Bounds on the magnetization curve of the spin-1/2 Heisenberg antiferromagnet on a partly bond-decorated triakis triangular lattice, J = (1, 1/2)

Spins 1/2 sit on the infinite triakis triangular lattice with an extra site on each bond of one kind. Its 2D cell has six sites (A, B1, B2, C1 to C3), and C1(0,1) is C1 shifted by (0,1) cells. Each cell's twelve bonds form two symmetry classes:
class 1, J₁ = 1: A–C1, A–C1(0,1), A–C2, A–C2(−1,1), A–C3, A–C3(−1,0) (making a connected net)
class 2, J₂ = 1/2: A–B1, A–B1(−1,0), A–B1(0,−1), A–B2, A–B2(1,0), A–B2(0,1) (original bonds, making a connected net)
H = Σ J Sᵢ·Sⱼ − h Σ Sᶻᵢ counts each bond once, with ħ = 1. Bound the ground-state energy per site e at every h ≥ 0, and the field h* at which all spins become polarized.

Decimal bounds and ranges are rounded outwards (lower ends down, upper ends up). Gaps come from the rounded bounds.

Let c₁, c₂ be the mean of ⟨S·S⟩ over each class, and m that of ⟨Sᶻ⟩, which by site letter is m = (1/6)m(A) + (1/3)m(B) + (1/2)m(C). Then e = c₁ + (1/2)c₂ − hm. A piece with total spin T has Tᶻ ≤ T, so any rising line under its levels, plotted against T, is an operator inequality in Tᶻ. Averaged over the piece's symmetry copies, it holds for these means in any state. S₁, S₂, … are a piece's spins as listed, and a sum of spins shares its letter with its quantum number.

The bond A–C1 has levels −3/4, 1/4 at T = 0, 1, so c₁ ≥ max[−3/4, m(A) + m(C) − 3/4].
The bond A–B1 likewise gives c₂ ≥ max[−3/4, m(A) + m(B) − 3/4].
(a) On the four-arm star {A, B1, C1, C2, C3}, K = S₂+S₃+S₄+S₅ and T = S₁+K give S₁·K = (1/2)T(T+1) − (1/2)K(K+1) − 3/8. Its lowest level for each T is −1, −3/2, 1 at T = 1/2, 3/2, 5/2, and Tᶻ averages to m(A) + m(B) + 3m(C). So
  3c₁ + c₂ ≥ max[−3/2, (5/2)m(A) + (5/2)m(B) + (15/2)m(C) − 21/4].
(b) On the six-arm star {A, B1, B2, B1(−1,0), B1(0,−1), B2(1,0), B2(0,1)}, K = S₂+…+S₇ and T = S₁+K give S₁·K = (1/2)T(T+1) − (1/2)K(K+1) − 3/8. Its lowest level for each T is −1, −3/2, −2, 3/2 at T = 1/2, 3/2, 5/2, 7/2, and Tᶻ averages to m(A) + 6m(B). So
  6c₂ ≥ max[−2, (7/2)m(A) + 21m(B) − 43/4].
(c) The six-arm star {A, C1, C2, C3, C1(0,1), C3(−1,0), C2(−1,1)} has the levels of (b), and Tᶻ averages to m(A) + 6m(C). So
  6c₁ ≥ max[−2, (7/2)m(A) + 21m(C) − 43/4].

Minimizing e under these, with c₁ ≤ 1/4, c₂ ≤ 1/4, |m(A)| ≤ 1/2, |m(B)| ≤ 1/2 and |m(C)| ≤ 1/2, gives a broken line:
h | optimal c₁, c₂ | optimal m(A), m(B), m(C) | e ≥
0 to 105/22 | −1/3, −1/3 | −3/10, 7/15, 7/15 | −1/2 − (61/180)h
105/22 to 11/2 | −1/3, −3/16 | −1/4, 1/2, 11/24 | −41/96 − (17/48)h
above 11/2 | 1/4, 1/4 | 1/2, 1/2, 1/2 | 3/8 − (1/2)h
As e is concave in h, and its slope is at least −1/2, only the corners need proof, each by a positive combination of the inequalities:
  h = 0: e = (1/2)c₂ + c₁ ≥ −1/6 − 1/3 = −1/2
  h = 105/22: e = (7/88)(6c₁ + 2c₂ − 5m(A) − 5m(B) − 15m(C)) + (5/176)(12c₂ − 7m(A) − 42m(B)) + (2/11)c₁ + (5/176)(12c₁ − 7m(A) − 42m(C)) ≥ −147/176 − 215/352 − 2/33 − 215/352 = −559/264
  h = 11/2: e = (1/3)(−m(B)) + (1/8)(6c₁ + 2c₂ − 5m(A) − 5m(B) − 15m(C)) + (1/48)(12c₂ − 7m(A) − 42m(B)) + (1/48)(12c₁ − 7m(A) − 42m(C)) ≥ −1/6 − 21/16 − 43/96 − 43/96 = −19/8

Trial states give upper bounds. In the cone state the spins have azimuth 0° at A, 180° at B1, 180° at B2, 180° at C1, 180° at C2, 180° at C3 in every cell, and one polar angle θ. So e ≤ −(3/8) sin²θ + (3/8) cos²θ − (1/2)h cos θ, which is least at cos θ = (1/3)h, up to 1.
State 1 has A down and the rest up: c₁ = −1/4, c₂ = −1/4 and m = 1/3, so e ≤ −3/8 − (1/3)h.
State 2 has all spins up: c₁ = 1/4, c₂ = 1/4 and m = 1/2, so e ≤ 3/8 − (1/2)h.

The pieces are added one at a time below. Gaps are relative to 0.375, the size of the trial energy at h = 0. The last column is what the inequalities allow once e is at most the trial energy, before that is rounded.
h | e ≥ from bonds | with (a) | with (b) | with (c) | e ≤ | gap | m over its saturated value
0 | −1.125 | −0.625 | −0.556 | −0.500 | −0.375 (state 1) | 33% | ≤ 0.73
1 | −1.459 | −0.959 | −0.889 | −0.839 | −0.708 (state 1) | 35% | 0.41 to 0.75
2 | −1.792 | −1.292 | −1.223 | −1.178 | −1.041 (state 1) | 37% | 0.54 to 0.77
3 | −2.125 | −1.625 | −1.556 | −1.517 | −1.375 (state 1) | 38% | 0.58 to 0.80
4 | −2.459 | −1.959 | −1.889 | −1.856 | −1.708 (state 1) | 39% | 0.60 to 0.89
5 | −2.792 | −2.292 | −2.223 | −2.198 | −2.125 (state 2) | 19% | 0.65 to 1.00

Above h = 11/2 the lower bound equals the polarized state's energy, so h* ≤ 11/2. The cone is lower than that state up to h = 3. Small tilts εu, with u = 5, −1, −1, −1, −1, −1 on A, B1, B2, C1, C2, C3, do better. As Σ(uᵢ − uⱼ)² is 216 and 216 by class, they change a cell's energy by ε²/2 times hΣSᵢuᵢ² − ΣJSᵢSⱼ(uᵢ − uⱼ)² = 15h − 81, which is negative for h < 27/5. So 5.400 ≤ h* ≤ 5.500.